Pair binding on a square pyramid in the repulsive Hubbard model, over a range of U

The five sites have one orbital each, and the eight bonds are 1–2–3–4–5, 1–4, 1–5, 2–5 and 3–5. The Hamiltonian is H = −t Σ hᵢⱼ + U Σ nᵢ↑nᵢ↓, where hᵢⱼ = Σσ (c†ᵢσ cⱼσ + h.c.) hops along a bond. Here t = 1, so energies are in units of t.

E(N) is the lowest energy of this finite model with N electrons, and Δ = E(4) + E(2) − 2E(3) is negative when a pair binds. What is its sign throughout 3 ≤ U ≤ 12?

Lower bounds are rounded down, intervals where Δ's sign is proved are rounded inwards, and those that contain a change of sign outwards. Percentages come from the printed intervals.

The one-electron levels are −3.236, 0 (twice), 1.236 and 2, so three free electrons leave an open shell, with one in the two orbitals at 0. Values on a grid prove nothing in between, but each E is a minimum of functions linear in U, and so is concave. It therefore lies above the chord through any two lower bounds, between their points, and below the straight line ⟨H(U)⟩ of any one trial state, whose slope is that state's number of doubly occupied sites. The lower bounds below come from verified Cholesky factorizations (the numbers of multiplets are 25 for N = 2, 50 for N = 3 and 100 for N = 4; 0.3 s in all), and the lines from the lowest state at each point, rounded upwards.

U | E(2) ≥ | line above E(2) | E(3) ≥ | line above E(3) | E(4) ≥ | line above E(4)
3 | −6.0028 | −6.3512 + 0.1162U | −5.5919 | −6.2358 + 0.2147U | −5.2081 | −6.1311 + 0.3077U
4 | −5.8964 | −6.2861 + 0.0975U | −5.3968 | −6.1044 + 0.177U | −4.9274 | −5.9504 + 0.2558U
5 | −5.8067 | −6.2193 + 0.0826U | −5.2355 | −5.9702 + 0.147U | −4.6931 | −5.7652 + 0.2145U
6 | −5.7304 | −6.1536 + 0.0706U | −5.1009 | −5.8399 + 0.1232U | −4.4958 | −5.5835 + 0.1814U
7 | −5.6648 | −6.0907 + 0.0609U | −4.9875 | −5.717 + 0.1043U | −4.3283 | −5.4101 + 0.1546U
8 | −5.6081 | −6.0313 + 0.053U | −4.8911 | −5.6031 + 0.0891U | −4.1850 | −5.2474 + 0.1329U
10 | −5.5150 | −5.924 + 0.041U | −4.7370 | −5.4031 + 0.0667U | −3.9540 | −4.9569 + 0.1003U
10.8 | −5.4838 | −5.8853 + 0.0372U | −4.6865 | −5.3328 + 0.0599U | −3.8778 | −4.8535 + 0.0904U
12 | −5.4421 | −5.8314 + 0.0325U | −4.6199 | −5.2367 + 0.0515U | −3.7772 | −4.7112 + 0.0779U

The lines above E(3) from U = 10.8 and 12 meet at U ≈ 11.4405, at a height of −4.6475. The rival chord, under the mean of E(2) and E(4), is at −4.6428 there and clears both ends too, so Δ > 0 on that whole interval. Between U = 8 and 10, the chord under E(3) minus the line −5.63935 + 0.09295U above the mean of E(2) and E(4) goes from 0.00465 to −0.02715, which gives Δ < 0 from 8 up to 8.29. Between U = 10 and 8, the chord under the mean of E(2) and E(4) minus the line −5.4031 + 0.0667U above E(3) goes from 0.0016 to −0.02705, which gives Δ > 0 from 10 down to 9.89. The points were chosen one at a time, each near the middle of a stretch that was still open, skipping any where Δ is numerically near 0 at both ends. Using every interval's chords and the lines from its two ends, they decide this much:

point added | proved | share of the range left open
3 and 12 | Δ < 0 on (3, 3.12); Δ > 0 on (11.85, 12) | 97%
8 | Δ < 0 on (3, 3.18) and (7.91, 8.18); Δ > 0 on (11.56, 12) | 90%
6 | Δ < 0 on (3, 3.27), (5.7, 6.55) and (7.62, 8.18); Δ > 0 on (11.56, 12) | 76%
10 | Δ < 0 on (3, 3.27), (5.7, 6.55) and (7.62, 8.29); Δ > 0 on (9.89, 10.37) and (11.18, 12) | 66%
4 | Δ < 0 on (3, 4.51), (5.47, 6.55) and (7.62, 8.29); Δ > 0 on (9.89, 10.37) and (11.18, 12) | 49%
7 | Δ < 0 on (3, 4.51) and (5.47, 8.29); Δ > 0 on (9.89, 10.37) and (11.18, 12) | 37%
5 | Δ < 0 on (3, 8.29); Δ > 0 on (9.89, 10.37) and (11.18, 12) | 27%
10.8 | Δ < 0 on (3, 8.29); Δ > 0 on (9.89, 12) | 18%

Δ changes sign somewhere in 8.29 ≤ U ≤ 9.89. Repulsion alone thus binds a pair here: at U = 4, two copies of the cluster gain at least 0.0297 (in units of t) by holding 2 and 4 electrons instead of 3 each.